Adsorbed layer on the rectangular lattice, with a hard core, V₆, V₇ and V₇′

The infinite rectangular lattice consists of the integer points (x, y), with metric R² = x² + 2y². Each site has an occupation n = 0 or 1, and H = Σ V nᵢnⱼ, counting each pair once, with couplings labelled by symmetry class. No two particles may form a pair of class 1, 2, 3, 4 or 5. The particles model adatoms on the hollow sites of an fcc(110) face, ignoring any lower symmetry of the substrate.

class | R² | example | pairs per site
1 | 1 | (0,0) to (1,0) | 1
2 | 2 | (0,0) to (0,1) | 1
3 | 3 | (0,0) to (1,1) | 2
4 | 4 | (0,0) to (2,0) | 1
5 | 6 | (0,0) to (2,1) | 2
6 | 8 | (0,0) to (0,2) | 1
7 | 9 | (0,0) to (1,2) | 2
7′ | 9 | (0,0) to (3,0) | 1

Bound the least energy per site E₀ at each coverage θ from 0 to close packing, for (V₆, V₇, V₇′) = (10, 2, 5), (2, −1, 1), (4, 1, 4), (10, 7, −1), (3, 2, 1), (5, 4, 2) and (10, 6, −3).

With spatial averages θ = ⟨n⟩ and P = ⟨nᵢnⱼ⟩, the energy per site is E = V₆P₆ + 2V₇P₇ + V₇′P₇′. An inequality that holds in every state of a small cluster can be averaged over all the cluster's symmetry images. That makes it a linear constraint on these moments in any configuration, periodic or not. Below, a, b, c, … are the values on a cluster's sites, in order, and brackets give the classes of their pairs. Coexisting domains of two structures attain the chord between their points (θ, E). Kanamori's method proves a chord to be E₀ by writing E minus the chord as a sum of nonnegative terms.

For (10, 2, 5), E = 10P₆ + 4P₇ + 5P₇′. A search of periodic cells suggests these structures, with moments (θ, P₆, P₇, P₇′):
I: the empty lattice; (0, 0, 0, 0); E = 0
II: particles only at (0,0), with periods (2,2), (2,−2) (8-site cell); (1/8, 0, 0, 0); E = 0
III: particles only where 2x − y ≡ 0 mod 7 (7-site cell); (1/7, 0, 1/14, 0); E = 2/7
IV: particles only where 2x − y ≡ 0 mod 6 (6-site cell); (1/6, 0, 1/12, 1/6); E = 7/6

Chord I–II is exact, as E = 10P₆ + 4P₇ + 5P₇′ ≥ 0.
On the 8-site cluster a (0,−1), b (1,−1), c (−1,0), d (0,0), e (1,0), f (2,0), g (0,1), k (1,1) [ab, ac, ad, ae, af, bc, bd, be, bf, cd, ce, cg, ck, de, df, dg, dk, ef, eg, ek, fg, fk, gk excluded; ag, bk in class 6; ak, bg in 7; cf in 7′], the integer N = a+b+c+d+e+f+g+k has ⟨N⟩ = 8θ and ⟨N²⟩ = 8θ + 4P₆ + 4P₇ + 2P₇′, so (N−1)(N−2) ≥ 0 gives L₁ = 1 − 8θ + 2P₆ + 2P₇ + P₇′ ≥ 0.
Chord II–III is exact, as E − (16θ − 2) = 2L₁ + 6P₆ + 3P₇′ ≥ 0.
On the triangle a (0,0), b (2,0), c (1,2) [ab excluded; ac, bc in 7], (a+b−c)(a+b−c−1) ≥ 0 gives L₂ = θ − 2P₇ ≥ 0.
Chord III–IV is exact, as E − (37θ − 5) = 5L₁ + 3L₂ ≥ 0.
On a (0,0), b (1,0), c (2,0), d (0,1), e (1,1), f (2,1) [all pairs excluded], only one particle fits, so L₃ = 1 − 6θ ≥ 0.
Also 1/6 − θ = (1/6)L₃, so IV is close-packed.

So at chemical potential μ the ground state has θ = 1/8 for 0 < μ < 16 and θ = 1/7 for 16 < μ < 37. A linear program at fixed θ also bounds E₀, starting from the range that the one-site moment leaves each term alone (Fréchet's inequalities). The table gives its bound at the θ of II, III and IV as larger clusters are admitted, and the worst gap there, relative to |E| = 7/6 of IV.

θ | 1/8 | 1/7 | 1/6 | gap
each term alone (Fréchet) | 0 | 0 | 0 | 100%
plus L on ≤ 3 sites | 0 | 0 | 0 | 100%
plus L on ≤ 6 sites | 0 | 0 | 0 | 100%
plus L on ≤ 8 sites | 0 | 2/7 | 7/6 | 0

For (2, −1, 1), E = 2P₆ − 2P₇ + P₇′. The candidates are:
I: θ = 0, E = 0
III: θ = 1/7, E = −1/7
IV: θ = 1/6, E = 0

Chord I–III is exact, as E + θ = L₂ + 2P₆ + P₇′ ≥ 0.
Chord III–IV is exact, as E − (6θ − 1) = L₁ + 2L₂ ≥ 0.
So θ = 1/7 for −1 < μ < 6. At θ = 1/7 the linear program's bound, with Fréchet's inequalities always kept, drops from −1/7 to −2/7 without L₂. No other single L matters there.

For (4, 1, 4), E = 4P₆ + 2P₇ + 4P₇′. The candidates are:
I: θ = 0, E = 0
II: θ = 1/8, E = 0
III: θ = 1/7, E = 1/7
V: particles only where x + 3y ≡ 0 mod 6 (6-site cell); (1/6, 1/6, 0, 0); E = 2/3

Chord I–II is exact, as E = 4P₆ + 2P₇ + 4P₇′ ≥ 0.
Chord II–III is exact, as E − (8θ − 1) = L₁ + 2P₆ + 3P₇′ ≥ 0.
On a (−1,0), b (0,0), c (1,0), d (0,2) [ab, ac, bc excluded; bd in 6; ad, cd in 7], N = a+b+c−d has ⟨N⟩ = 2θ and ⟨N²⟩ = 4θ − 2P₆ − 4P₇, so N(N−1) ≥ 0 gives L₄ = θ − P₆ − 2P₇ ≥ 0.
Chord III–V is exact, as E − (22θ − 3) = 3L₁ + 2L₄ + P₇′ ≥ 0.
So θ = 1/8 for 0 < μ < 8 and θ = 1/7 for 8 < μ < 22. At θ = 1/6 the linear program's bound drops from 2/3 to 0 without L₁ and 1/2 without L₄. No other single L matters there.

For (10, 7, −1), E = 10P₆ + 14P₇ − P₇′. The candidates are:
I: θ = 0, E = 0
VI: particles only at (0,0), with periods (3,0), (0,3) (9-site cell); (1/9, 0, 0, 1/9); E = −1/9
II: θ = 1/8, E = 0
IV: θ = 1/6, E = 1

On (0,0), (3,0) [in class 7′], L₅ = ⟨a(1−b)⟩ = θ − P₇′ ≥ 0.
Chord I–VI is exact, as E + θ = L₅ + 10P₆ + 14P₇ ≥ 0.
On a (−1,0), b (0,0), c (1,0), d (2,0), e (−1,1), f (0,1), g (1,1), k (2,1), l (0,2), m (1,2), o (2,2), add these lines, whose means follow the arrows:
  d − (b + c + e + f + g + k + l + m + o) → −8θ
  bl + cm + do → 3P₆
  2al + bm + cl + co + dm → 6P₇
  ek − 2ad → −P₇′
  eo − de → 0, in a further class 8, with R² = 11
  bo − dl → 0, in a further class 9, with R² = 12
Over 33 allowed states the least sum is −1, so L₆ = 1 − 8θ + 3P₆ + 6P₇ − P₇′ ≥ 0.
Chord VI–II is exact, as E − (8θ − 1) = L₆ + 7P₆ + 8P₇ ≥ 0.
Chord II–IV is exact, as E − (24θ − 3) = L₁ + 2L₆ + 2P₆ ≥ 0.
So θ = 1/9 for −1 < μ < 8 and θ = 1/8 for 8 < μ < 24. At θ = 1/6 the linear program's bound drops from 1 to 7/9 without L₁ and 2/3 without L₆. No other single L matters there.

For (3, 2, 1), E = 3P₆ + 4P₇ + P₇′. The candidates are:
I: θ = 0, E = 0
II: θ = 1/8, E = 0
IV: θ = 1/6, E = 1/2

Chord I–II is exact, as E = 3P₆ + 4P₇ + P₇′ ≥ 0.
On a (−1,0), b (0,0), c (1,0), d (2,0), e (−1,1), f (0,1), g (1,1), k (2,1), l (0,2), m (1,2), add:
  −(b + c + e + f + g + k + l + m) → −8θ
  bl + cm → 2P₆
  al + bm + cl + dm → 4P₇
  ek − ad → 0, in class 7′
Over 25 allowed states the least sum is −1, so L₇ = 1 − 8θ + 2P₆ + 4P₇ ≥ 0.
Chord II–IV is exact, as E − (12θ − 3/2) = L₁ + (1/2)L₇ ≥ 0.
So θ = 1/8 for 0 < μ < 12. At θ = 1/6 the linear program's bound drops from 1/2 to 1/3 without L₁ and 7/15 without L₇. No other single L matters there.

For (5, 4, 2), E = 5P₆ + 8P₇ + 2P₇′. The candidates are:
I: θ = 0, E = 0
II: θ = 1/8, E = 0
V: θ = 1/6, E = 5/6

Chord I–II is exact, as E = 5P₆ + 8P₇ + 2P₇′ ≥ 0.
Chord II–V is exact, as E − (20θ − 5/2) = 2L₁ + (1/2)L₇ + 2P₇ ≥ 0.
So θ = 1/8 for 0 < μ < 20. At θ = 1/6 the linear program's bound drops from 5/6 to 2/3 without L₁ and 4/5 without L₇. No other single L matters there.

For (10, 6, −3), E = 10P₆ + 12P₇ − 3P₇′. The candidates are:
I: θ = 0, E = 0
VI: θ = 1/9, E = −1/3
IV: θ = 1/6, E = 1/2

Chord I–VI is exact, as E + 3θ = 3L₅ + 10P₆ + 12P₇ ≥ 0.
Chord VI–IV is exact, as E − (15θ − 2) = L₅ + 2L₆ + 4P₆ ≥ 0.
So θ = 1/9 for −3 < μ < 15.

The searches whose results were kept took 0.1 s, with candidate clusters and inequalities already listed.